What does it cost to align the spins of Ag²²⁺?

Ag²²⁺ (manganese-like silver) has 25 electrons and a fixed nucleus, with H = Σᵢ(−½∇ᵢ² − 47/rᵢ) + W (continuum, nonrelativistic, atomic units), where W sums 1/rᵢⱼ over 300 pairs. Bound the lowest energy E(S) at total spin S = 1/2, 5/2, 9/2, 11/2, 15/2, 19/2, 23/2 and 25/2, and compare it with the ground state's, E₀.

Bounds, including those on the percentage cost of full polarization, are rounded outwards (lower ones down, upper ones up). Gaps and percentages come from the printed numbers.

The Hartree–Fock determinant [Ar] 3d⁷ ⁴F gives E₀ ≤ −4947. A multiplet of spin S or more has a component with 25/2 + S electrons up and 25/2 − S down, which fill levels separately. Without W, shell n holds n² of each at −1104.5/n²:

S | up, by shell | down, by shell | Σ 1/(2n²) | E(S) ≥
1/2 | 1 + 4 + 8 | 1 + 4 + 7 | 17/6 | −6259
5/2 | 1 + 4 + 9 + 1 | 1 + 4 + 5 | 809/288 | −6206
9/2 | 1 + 4 + 9 + 3 | 1 + 4 + 3 | 265/96 | −6098
11/2 | 1 + 4 + 9 + 4 | 1 + 4 + 2 | 197/72 | −6045
15/2 | 1 + 4 + 9 + 6 | 1 + 4 | 43/16 | −5937
19/2 | 1 + 4 + 9 + 8 | 1 + 2 | 5/2 | −5523
23/2 | 1 + 4 + 9 + 10 | 1 | 37/16 | −5109
25/2 | 1 + 4 + 9 + 11 | 0 | 59/32 | −4073

This already excludes S = 25/2 for the ground state. Smearing the 25 electrons to Gaussians of width s lowers their repulsion, and their difference from a screening charge (charges q shaped like exp(−r²/a²)) has a positive Coulomb energy. Dropping that square gives Onsager's inequality W ≥ Σᵢu(rᵢ) − D, with u(r) = maxₛ[Σq erf(r/√(a² + s²))/r − 1/(√(2π)s)] and D = ΣΣqq′/√(π(a² + a′²)). That leaves independent electrons, whose lowest levels we add up. In −½∇² − 47/r + u with no condition on the spin, (q, a) = (1.6, 0.031), (5.6, 0.089), (8.5, 0.22), (9.3, 0.36) gives D ≤ 1219.41 and, per electron, the lower bounds 1s² −946.07, 2s² −163.75, 2p⁶ −155.65, 3s² −51.34, 3p⁶ −47.99, 3d⁷ −41.80, so E₀ ≥ −3836.76 − 1219.41 ≥ −5057.

Refitting the screening for each S, and taking a determinant of that spin, brackets each excitation energy:

S | determinant | E(S) ≤ | E(S) ≥ | E(S) − E₀
1/2 | [Ar] 3d⁷ | −4947 | −5057 | 0 to 110
5/2 | [Ar] 3d⁶ 4s | −4931 | −5039 | 0 to 126
9/2 | [Ne] 3s² 3p⁵ 3d⁵ 4s 4p² | −4888 | −4992 | 0 to 169
11/2 | [Ne] 3s² 3p⁴ 3d⁵ 4s 4p³ | −4863 | −4964 | 0 to 194
15/2 | [Ne] 3s 3p³ 3d⁵ 4s 4p³ 4d² | −4805 | −4900 | 47 to 252
19/2 | 1s² 2s² 2p⁴ 3s 3p³ 3d⁵ 4s 4p³ 4d⁴ | −4527 | −4610 | 337 to 530
23/2 | 1s² 2s 2p³ 3s 3p³ 3d⁵ 4s 4p³ 4d⁵ 4f | −4226 | −4294 | 653 to 831
25/2 | 1s 2s 2p³ 3s 3p³ 3d⁵ 4s 4p³ 4d⁵ 4f² | −3274 | −3325 | 1622 to 1783

Here are the certificates for four of these rows. For S = 11/2, (q, a) = (1.7, 0.032), (6, 0.093), (10.3, 0.24), (6.9, 0.56) and D ≤ 1107.80 (the unrounded sum of self-energies near 36.0, 154, 176, 33.9 and cross terms near 117, 81.6, 23.6, 271, 82.3, 132). For S = 15/2, (q, a) = (1.7, 0.032), (6, 0.093), (9.1, 0.23), (8.1, 0.59) and D ≤ 1068.45 (the unrounded sum of self-energies near 36.0, 154, 144, 44.4 and cross terms near 117, 75.2, 26.3, 248, 91.8, 131). For S = 23/2, (q, a) = (1.6, 0.032), (3.1, 0.085), (8, 0.22), (12.2, 0.56) and D ≤ 842.01 (the unrounded sum of self-energies near 31.9, 45.1, 116, 106 and cross terms near 61.6, 65.0, 39.3, 119, 75.3, 183). For S = 25/2, (q, a) = (1.1, 0.043), (3.2, 0.1), (7.9, 0.23), (12.8, 0.56) and D ≤ 767.20 (the unrounded sum of self-energies near 11.2, 40.9, 108, 117 and cross terms near 36.5, 41.9, 28.3, 114, 81.2, 188). Lower bounds on the filled levels:

subshell | S = 11/2 | S = 15/2 | S = 23/2 | S = 25/2
1s | 1↑ 1↓ −952.44 | 1↑ 1↓ −954.63 | 1↑ 1↓ −981.02 | 1↑ −999.40
2s | 1↑ 1↓ −169.45 | 1↑ 1↓ −171.56 | 1↑ −186.78 | 1↑ −192.40
2p | 3↑ 3↓ −161.49 | 3↑ 3↓ −163.63 | 3↑ −180.95 | 3↑ −187.94
3s | 1↑ 1↓ −54.88 | 1↑ −56.27 | 1↑ −61.64 | 1↑ −63.14
3p | 3↑ 1↓ −51.66 | 3↑ −53.10 | 3↑ −59.03 | 3↑ −60.80
3d | 5↑ −45.88 | 5↑ −47.48 | 5↑ −54.40 | 5↑ −56.19
4s | 1↑ −25.40 | 1↑ −25.92 | 1↑ −27.56 | 1↑ −27.94
4p | 3↑ −24.06 | 3↑ −24.60 | 3↑ −26.37 | 3↑ −26.81
4d | empty | 2↑ −22.35 | 5↑ −24.26 | 5↑ −24.65
4f | empty | empty | 1↑ −21.58 | 2↑ −21.81

So E(11/2) ≥ −3856.10 − 1107.80 ≥ −4964, E(15/2) ≥ −3831.55 − 1068.45 ≥ −4900, E(23/2) ≥ −3451.95 − 842.01 ≥ −4294 and E(25/2) ≥ −2557.35 − 767.20 ≥ −3325. As −4900 > −4947, every ground state of Ag²²⁺ has S ≤ 13/2. S = 11/2 is not excluded: its determinant is 84 above the best one, but its gap is 101. Between neighbouring rows the bounds prove E(15/2) < E(19/2), E(19/2) < E(23/2) and E(23/2) < E(25/2).

Each gap, split by evaluating the steps in the determinant, against its exchange energy X (uncertified):

S | gap | smearing loss | dropped square | the rest | X | gap/X
1/2 | 110 | 49 | 59 | 2 | 119 | 0.92
5/2 | 108 | 48 | 58 | 2 | 118 | 0.92
9/2 | 104 | 46 | 56 | 2 | 116 | 0.90
11/2 | 101 | 44 | 55 | 2 | 115 | 0.88
15/2 | 95 | 41 | 52 | 2 | 115 | 0.83
19/2 | 83 | 35 | 45 | 3 | 108 | 0.77
23/2 | 68 | 29 | 38 | 1 | 104 | 0.65
25/2 | 51 | 19 | 31 | 1 | 93.8 | 0.54

From S = 1/2 to 25/2 the antiparallel pairs, which no Fermi hole keeps apart, go from 156 to 0, and the smearing loss from 41% to 20% of X. Full polarization costs between 32.7% and 35.3% of the total binding energy.